The dipole moment μ_z of phthalonitrile from energy bounds alone

Phthalonitrile, C₈H₄N₂, has the SMILES N#Cc1ccccc1C#N, whose order numbers its heavy atoms. It is held planar, with these (y, z) in Å and their images under y → −y: N1 (2.07, 2.89), C2 (1.45, 1.91), C3 (0.71, 0.68), C4 (1.40, −0.54), C5 (0.70, −1.74). Hydrogens lie on the outer bisectors, with C–H = 1.09 Å. Ĥ is the Coulomb Hamiltonian of 8 of its 10 valence π electrons (58 electrons in all are frozen) in 8 orbitals: π₂² π₃² π₄² π₅² of Hartree–Fock (RHF) in 6-31G, and the lowest 4 of the 5 virtual π combinations closest to the STO-3G space. Its rounded integrals define a finite-basis problem, not the continuum one. Energies are in mEh, with totals counted from E(RHF) = −413.990 Eh. The Fock levels are π₂ −514 (23% each on C2 and C9), π₃ −495 (16% each on C5 and C6), π₄ −384 (30% each on C4 and C7), π₅ −375 (20% each on C3 and C8), π₆ 110 (21% each on C3 and C8), π₇ 162 (31% each on C4 and C7), π₈ 311 (22% each on C5 and C6) and π₉ 330 (24% each on C2 and C9). Percentages are uncertified weights of orbitals on atoms and, below, of vectors in excitations i → a of the RHF determinant (only the largest are listed).

ψ is the lowest of 900 ¹A₁ states (in C₂v), and A is the dipole moment μ_z, Σqz over all charges q, about the centre of nuclear charge (in D). Operators are projected on these states. Enclose ⟨A⟩ in ψ from the concavity of the lowest energy of Ĥ + λA, using a sharp floor under the second level and these trial states, found anew at each λ in fixed orbitals: configuration interaction truncated by excitation rank. Bounds are rounded outwards. Widths are taken from the printed bounds; other table entries, intermediate steps and diagnostics use unrounded values.

As exceptions, the worked example's bounds on ⟨A⟩, its δ, each λ* and ratios quoted in the text come from the printed numbers. The Ritz bound U is rounded up, and Temple's L down.

Shell by shell, RHF gives −2.369 (frozen electrons) − 2×7.545 (π₂) − 2×0.553 (π₃) + 2×3.711 (π₄) + 2×1.711 (π₅) ≈ −7.72. A's spectrum lies between A₋ = −63 and A₊ = 52. With ψ as a trial state, the lowest ¹A₁ level of Ĥ + λ(A + 7.7) obeys E₀(λ) ≤ E₀(0) + λ(⟨A⟩ + 7.7). So ⟨A⟩ is enclosed by a Ritz bound U ≥ E₀(0) and Temple's L = E − σ²/(β − E) ≤ E₀(±λ), where E and σ are a trial state's mean energy and spread. β is the second level (at λ = 0, 50% π₄ → π₆) rounded down, and is proved by an untimed Cholesky factorization after lifting the lowest state. λ is in mEh per D.

CISDT (289 functions) has U = −74.7. At λ = 10, L = −88.12 − 78.580²/(171 + 88.12) ≈ −112.0, so ⟨A⟩ ≥ −7.7 + (−112.0 + 74.7)/10 ≈ −11.5. At λ = −10, L = −93.02 − 84.902²/(170 + 93.02) ≈ −120.5, so ⟨A⟩ ≤ −7.7 + (−74.7 + 120.5)/10 ≈ −3.1.
λ | E | σ | β | L | ⟨A⟩
−50 | −571.7 | 79.4 | −427 | −615.3 | ≤ 3.2
−20 | −143.0 | 74.9 | 98 | −166.3 | ≤ −3.1
−10 | −93.0 | 84.9 | 170 | −120.5 | ≤ −3.1
−5 | −80.0 | 87.2 | 186 | −108.7 | ≤ −0.9
−2 | −75.9 | 87.4 | 190 | −104.7 | ≤ 7.3
0 | −74.7 | 87.0 | 191 | −103.3 | –
2 | −74.8 | 86.2 | 190 | −102.9 | ≥ −21.8
5 | −77.3 | 84.1 | 186 | −104.2 | ≥ −13.6
10 | −88.1 | 78.6 | 171 | −112.0 | ≥ −11.5
20 | −136.9 | 63.5 | 109 | −153.4 | ≥ −11.7
50 | −578.4 | 80.2 | −404 | −615.4 | ≥ −18.6

Summed over excited states, the uncertified curvature −E₀″(0) is χ = 2×1.04²/272 (50% π₄ → π₆) + 2×6.82²/381 (47% π₅ → π₇) + 2×2.20²/496 (24% π₂ → π₆) + 2×1.41²/631 (26% π₃ → π₉) + … ≈ 0.300. If the uncertainty δ = U − L(0) = 28.6 and χ stayed constant, ±λ would give a width of 2δ/λ + χλ, which is least, 8.3, at λ* = √(57.2/0.300) ≈ 14. Of the actual 8.4, rounding aside, about 51% comes from the errors of L, 37% from curvature and the rest from the error of U. Upper bounds E cannot replace L: doing so at λ = ±0.2 would claim [−7.454, −7.391], and miss the true −7.375.

For each trial space, trying round λ in a range set by λ*, the excitation gap and A's spread, and with the width in units of 0.346, the distance from RHF's −7.721 to the uncertified true −7.375:
trial | dimension | ms each | δ | λ* | best λ tried | lower | upper | width
RHF | 1 | <0.1 | 340 | 48 | ±10 | −51 | 36 | 250
CISD | 81 | 0.5 | 31 | 14 | ±10 | −13 | −2 | 32
CISDT | 289 | 4 | 29 | 14 | ±10 | −11.5 | −3.1 | 24
CISDTQ | 611 | 22 | 1.2 | 2.8 | ±2 | −8.3 | −6.4 | 5.5
CISDTQ5 | 819 | 57 | 1.1 | 2.7 | ±2 | −8.2 | −6.5 | 4.9
CISDTQ56 | 891 | 110 | 0.011 | 0.27 | ±0.2 | −7.47 | −7.28 | 0.55

From CISDT to CISDTQ56, δ shrinks 2600-fold and the width 44-fold. The RHF value, −7.721, is first excluded by CISDTQ56, and that proves that correlation in this space raises ⟨A⟩ by 0.25 to 0.45 D. ⟨A⟩ is negative, as CISD is the first to prove. Of the uncertified shift, 0.346, changes of occupation (chiefly π₂ −0.039, π₄ −0.064, π₅ −0.071, π₆ +0.075 and π₇ +0.064) supply 0.069. The other 0.277 is off-diagonal, A_pq times the density matrix, with its largest terms from π₄–π₆ (2×4.29×0.0156 ≈ 0.13), π₅–π₇ (2×4.07×0.00778 ≈ 0.063) and π₂–π₆ (2×1.31×0.0134 ≈ 0.035).